The curvature of the energy in N for the Bose–Hubbard model on an open chain of three sites

The bonds ⟨ij⟩ are 1–2, 2–3. N bosons have H = −Σ t(bᵢ†bⱼ + bⱼ†bᵢ) + Σ U nᵢ(nᵢ − 1)/2. With E(N) the lowest eigenvalue, is G = E(N + 1) + E(N − 1) − 2E(N) positive?
  (a) N = 3; t = 1; U = 6
  (b) N = 3; t = 1; U = 1 on site 2 and 3 elsewhere

Bounds are rounded outwards (lower ones down, upper ones up). Percentages come from the rounded numbers as printed.

(a) Take N = 2. Use the symmetric wavefunction ψ of the N positions, labelled by the sites' occupations. A hop from a site with n bosons then carries a factor n. No off-diagonal element is positive, so by Perron–Frobenius some ground state is nonnegative and has every symmetry. Up to the site permutation (1 3), the amplitudes (with their weights) are ψ₁ on 200 (2), ψ₂ on 110 (4), ψ₃ on 101 (2), ψ₄ on 020 (1). The weight w counts the configurations that share an amplitude, times N!/Π nᵢ!. H is symmetric for the squared norm Σ wψ², and ⟨H⟩ = Σ wψ(Hψ)/Σ wψ². On the amplitudes, H acts as
  (Hψ)₁ = 6ψ₁ − 2ψ₂
  (Hψ)₂ = −ψ₁ − ψ₃ − ψ₄
  (Hψ)₃ = −2ψ₂
  (Hψ)₄ = −4ψ₂ + 6ψ₄
For any positive ψ, the lowest level is a weighted average of the entry-by-entry ratios Hψ/ψ, as the overlap of ψ with that nonnegative ground state shows. So the least ratio is a lower bound (Barta), while ⟨H⟩ is an upper bound. ψ = (9, 35, 38, 18) gives Hψ = (−16, −65, −70, −32), with ratios of about −1.78, −1.86, −1.84, −1.78. The least gives E(2) ≥ −13/7 ≥ −1.8572, and ⟨H⟩ = (−288 − 9100 − 5320 − 576)/(162 + 4900 + 2888 + 324) = −7642/4137 ≤ −1.8472.

Take N = 3. The amplitudes (with their weights) are ψ₁ on 300 (2), ψ₂ on 210 (6), ψ₃ on 201 (6), ψ₄ on 120 (6), ψ₅ on 111 (6), ψ₆ on 030 (1). Now
  (Hψ)₁ = 18ψ₁ − 3ψ₂
  (Hψ)₂ = −ψ₁ + 6ψ₂ − ψ₃ − 2ψ₄
  (Hψ)₃ = −ψ₂ + 6ψ₃ − 2ψ₅
  (Hψ)₄ = −2ψ₂ + 6ψ₄ − 2ψ₅ − ψ₆
  (Hψ)₅ = −2ψ₃ − 2ψ₄
  (Hψ)₆ = −6ψ₄ + 18ψ₆
ψ = (1, 4, 8, 9, 27, 3) gives Hψ = (6, −3, −10, −11, −34, 0), with ratios of about 6, −0.75, −1.25, −1.22, −1.26, 0. The least gives E(3) ≥ −34/27 ≥ −1.2593, and ⟨H⟩ = (12 − 72 − 480 − 594 − 5508)/(2 + 96 + 384 + 486 + 4374 + 9) = −6642/5351 ≤ −1.2412.

Take N = 4. The amplitudes (with their weights) are ψ₁ on 400 (2), ψ₂ on 310 (8), ψ₃ on 301 (8), ψ₄ on 220 (12), ψ₅ on 211 (24), ψ₆ on 202 (6), ψ₇ on 130 (8), ψ₈ on 121 (12), ψ₉ on 040 (1). Now
  (Hψ)₁ = 36ψ₁ − 4ψ₂
  (Hψ)₂ = −ψ₁ + 18ψ₂ − ψ₃ − 3ψ₄
  (Hψ)₃ = −ψ₂ + 18ψ₃ − 3ψ₅
  (Hψ)₄ = −2ψ₂ + 12ψ₄ − 2ψ₅ − 2ψ₇
  (Hψ)₅ = −ψ₃ − ψ₄ + 6ψ₅ − ψ₆ − 2ψ₈
  (Hψ)₆ = −4ψ₅ + 12ψ₆
  (Hψ)₇ = −3ψ₄ + 18ψ₇ − 3ψ₈ − ψ₉
  (Hψ)₈ = −4ψ₅ − 2ψ₇ + 6ψ₈
  (Hψ)₉ = −8ψ₇ + 36ψ₉
ψ = (1, 3, 6, 9, 29, 13, 10, 38, 3) gives Hψ = (24, 20, 18, 24, 70, 40, 36, 92, 28), with ratios of about 24, 6.67, 3, 2.67, 2.41, 3.08, 3.6, 2.42, 9.33. The least gives E(4) ≥ 70/29 ≥ 2.4137, and ⟨H⟩ = (48 + 480 + 864 + 2592 + 48720 + 3120 + 2880 + 41952 + 84)/(2 + 72 + 288 + 972 + 20184 + 1014 + 800 + 17328 + 9) ≤ 2.4771.

Hence G ≥ 2.4137 − 1.8572 − 2·(−1.2412) = 3.0389 and G ≤ 2.4771 − 1.8472 − 2·(−1.2593) = 3.1485, a range of 3.5% of the uncertified numerical value 3.110. So G > 0, and at any chemical potential μ strictly between 0.616 and 3.6549, E − μN is lower at N = 3 than at 2 or 4.

(b) Take N = 2. Up to the site permutation (1 3), the amplitudes (with their weights) are ψ₁ on 200 (2), ψ₂ on 110 (4), ψ₃ on 101 (2), ψ₄ on 020 (1). Now
  (Hψ)₁ = 3ψ₁ − 2ψ₂
  (Hψ)₂ = −ψ₁ − ψ₃ − ψ₄
  (Hψ)₃ = −2ψ₂
  (Hψ)₄ = −4ψ₂ + ψ₄
ψ = (12, 32, 27, 38) gives Hψ = (−28, −77, −64, −90), with ratios of about −2.33, −2.41, −2.37, −2.37. The least gives E(2) ≥ −77/32 ≥ −2.4063, and ⟨H⟩ = (−672 − 9856 − 3456 − 3420)/(288 + 4096 + 1458 + 1444) = −8702/3643 ≤ −2.3886.

Take N = 3. The amplitudes (with their weights) are ψ₁ on 300 (2), ψ₂ on 210 (6), ψ₃ on 201 (6), ψ₄ on 120 (6), ψ₅ on 111 (6), ψ₆ on 030 (1). Now
  (Hψ)₁ = 9ψ₁ − 3ψ₂
  (Hψ)₂ = −ψ₁ + 3ψ₂ − ψ₃ − 2ψ₄
  (Hψ)₃ = −ψ₂ + 3ψ₃ − 2ψ₅
  (Hψ)₄ = −2ψ₂ + ψ₄ − 2ψ₅ − ψ₆
  (Hψ)₅ = −2ψ₃ − 2ψ₄
  (Hψ)₆ = −6ψ₄ + 3ψ₆
ψ = (5, 16, 15, 37, 36, 38) gives Hψ = (−3, −46, −43, −105, −104, −108), with ratios of about −0.6, −2.875, −2.87, −2.84, −2.89, −2.84. The least gives E(3) ≥ −26/9 ≥ −2.8889, and ⟨H⟩ = (−30 − 4416 − 3870 − 23310 − 22464 − 4104)/(50 + 1536 + 1350 + 8214 + 7776 + 1444) = −9699/3395 ≤ −2.8568.

Take N = 4. The amplitudes (with their weights) are ψ₁ on 400 (2), ψ₂ on 310 (8), ψ₃ on 301 (8), ψ₄ on 220 (12), ψ₅ on 211 (24), ψ₆ on 202 (6), ψ₇ on 130 (8), ψ₈ on 121 (12), ψ₉ on 040 (1). Now
  (Hψ)₁ = 18ψ₁ − 4ψ₂
  (Hψ)₂ = −ψ₁ + 9ψ₂ − ψ₃ − 3ψ₄
  (Hψ)₃ = −ψ₂ + 9ψ₃ − 3ψ₅
  (Hψ)₄ = −2ψ₂ + 4ψ₄ − 2ψ₅ − 2ψ₇
  (Hψ)₅ = −ψ₃ − ψ₄ + 3ψ₅ − ψ₆ − 2ψ₈
  (Hψ)₆ = −4ψ₅ + 6ψ₆
  (Hψ)₇ = −3ψ₄ + 3ψ₇ − 3ψ₈ − ψ₉
  (Hψ)₈ = −4ψ₅ − 2ψ₇ + ψ₈
  (Hψ)₉ = −8ψ₇ + 6ψ₉
ψ = (1, 5, 5, 15, 16, 8, 29, 32, 27) gives Hψ = (−2, −6, −8, −40, −44, −16, −81, −90, −70), with ratios of about −2, −1.2, −1.6, −2.67, −2.75, −2, −2.79, −2.81, −2.59. The least gives E(4) ≥ −45/16 = −2.8125, and ⟨H⟩ = (−4 − 240 − 320 − 7200 − 16896 − 768 − 18792 − 34560 − 1890)/(2 + 200 + 200 + 2700 + 6144 + 384 + 6728 + 12288 + 729) ≤ −2.7462.

Hence G ≥ −2.8125 − 2.4063 − 2·(−2.8568) = 0.4948 and G ≤ −2.7462 − 2.3886 − 2·(−2.8889) = 0.643, a range of 26% of the numerical value 0.577. So G > 0, and at any chemical potential μ strictly between −0.4505 and 0.0443, E − μN is lower at N = 3 than at 2 or 4.